Two bosons in a row of four wells, in one dimension

Two bosons (ħ = m = 1) move in the continuum on the whole line, in the potential v(x) = −4.5 exp(−(x + 4)²) − 4 exp(−(x + 1)²) − 5 exp(−(x − 2)²) − 4 exp(−(x − 4)²). They have the Gaussian repulsion w(r) = exp(−r²). E is the lowest level, and E′ the second level.

Bounds, including those on v, orbital energies and Onsager's cost, are rounded outwards (lower ones down, upper ones up). Tabulated gaps come from the printed numbers.

Cutting the line at ±8 with Neumann conditions can only lower E, and v ≥ −0.001 outside. With one or two particles out there, their repulsion dropped and the rest bounded as below, the energy is at least −3.916 − 0.001 = −3.917 or −2 × 0.001 = −0.002. So a lower bound for |x| < 8 holds on the whole line, up to −3.917.

Inside the cuts, orbitals 1 to 5 have energies of at least −3.916, −3.199, −3.006, −2.795, −1.676. Dropping w gives E ≥ −2 × 3.916 = −7.832.

Onsager: w is positive definite, so the two particles with countercharges 0.1, 0, 1.1 and 0.5 at −4, −1, 2 and 4 have energy ≥ 0, self-terms included. In place of their repulsion, v gains 0.1w(|x + 4|) + 1.1w(|x − 2|) + 0.5w(|x − 4|), at a cost of ½(2 + 0.1² + 0² + 1.1² + 0.5²)w(0) + 0.55w(2) + 0.11w(6) + 0.05w(8) ≤ 1.746. The new levels inside the cuts give E ≥ −2 × 3.117 − 1.746 = −7.980, worse than dropping w.

A preliminary trial state gives E ≤ −7.27. Bazley's inequality w ≥ P[P(w + c)⁻¹P]⁻¹P − c holds for any projection P and shift c > 0. If P keeps the orbital products with energy under the cutoff −7.27 + c, all others stay at or above −7.27, and a finite matrix gives the bound. For the orbitals (1,1) alone, ⟨w⟩ ≈ 0.628 would become 1/1.309 − 0.3 ≈ 0.464 at c = 0.3. The cutoff −6.97 keeps (1,1) and (1,2), where 1/(w + 0.3) ≈ [[1.309, −0.002], [−0.002, 3.333]]. From unrounded entries and orbital energies, H becomes [[−7.3678, 0.0004], [0.0004, −7.1143]], which gives −7.368. The best trial state's main configurations in the first eight orbitals have these uncertified weights.
orbitals | energy | in that matrix's lowest state | in the best trial state
(1,1) | −2 × 3.916 = −7.832 | 1.0000 | 0.9273
(1,3) | −3.916 − 3.006 = −6.922 | left out | 0.0545
(3,3) | −2 × 3.006 = −6.012 | left out | 0.0097
(1,5) | −3.916 − 1.676 = −5.592 | left out | 0.0039
(1,4) | −3.916 − 2.795 = −6.711 | left out | 0.0021
(3,5) | −3.006 − 1.676 = −4.682 | left out | 0.0007
(5,5) | −2 × 1.676 = −3.352 | left out | 0.0006
all others | – | under 0.0005 | 0.0012

Rayleigh–Ritz with walls at ±8 gives upper bounds, and gaps are relative to w's effect, 0.557.
c | cutoff | Neumann states | lower | upper | gap | time
0.3 | −6.97 | 2 | −7.37 | −7.20 | 31% | 40 ms
1 | −6.27 | 5 | −7.299 | −7.240 | 11% | 40 ms
3 | −4.27 | 18 | −7.2770 | −7.2698 | 1.3% | 50 ms
5 | −2.27 | 47 | −7.2751 | −7.2736 | 0.27% | 60 ms
10 | 2.73 | 150 | −7.274755 | −7.274679 | 0.014% | 90 ms
30 | 22.73 | 573 | −7.2747440 | −7.2747422 | 0.00032% | 0.57 s
At the fixed cutoff 2.73, c = 0.5 gives −7.275678, c = 5 gives −7.274823, c = 10 gives −7.274755 and c = 11 gives only the omitted states' 2.73 − 11 = −8.27. Altogether −7.2747440 ≤ E ≤ −7.2747422. Even without w, the enclosures of the orbital energies would leave a gap of 1.0×10⁻⁶.

The same method encloses the other states.
state | bound without w (inside the cuts) | main orbitals and weight | lower | upper | minus E
second level | −7.115 | (1,2), over 99% | −7.1142798 | −7.1142779 | [0.1604624, 0.1604661]
third level | −6.922 | (1,4), 95% | −6.7084272 | −6.7084235 | [0.5663150, 0.5663205]

Other repulsions give:
w | E | E′ − E
0.1 exp(−r²) | [−7.76949, −7.76947] | [0.65517, 0.65520]
0.25 exp(−r²) | [−7.67839, −7.67837] | [0.56407, 0.56410]
0.5 exp(−r²) | [−7.53336, −7.53335] | [0.41906, 0.41908]
1.5 exp(−r²) | [−7.11430, −7.11429] | [0.04731, 0.04733]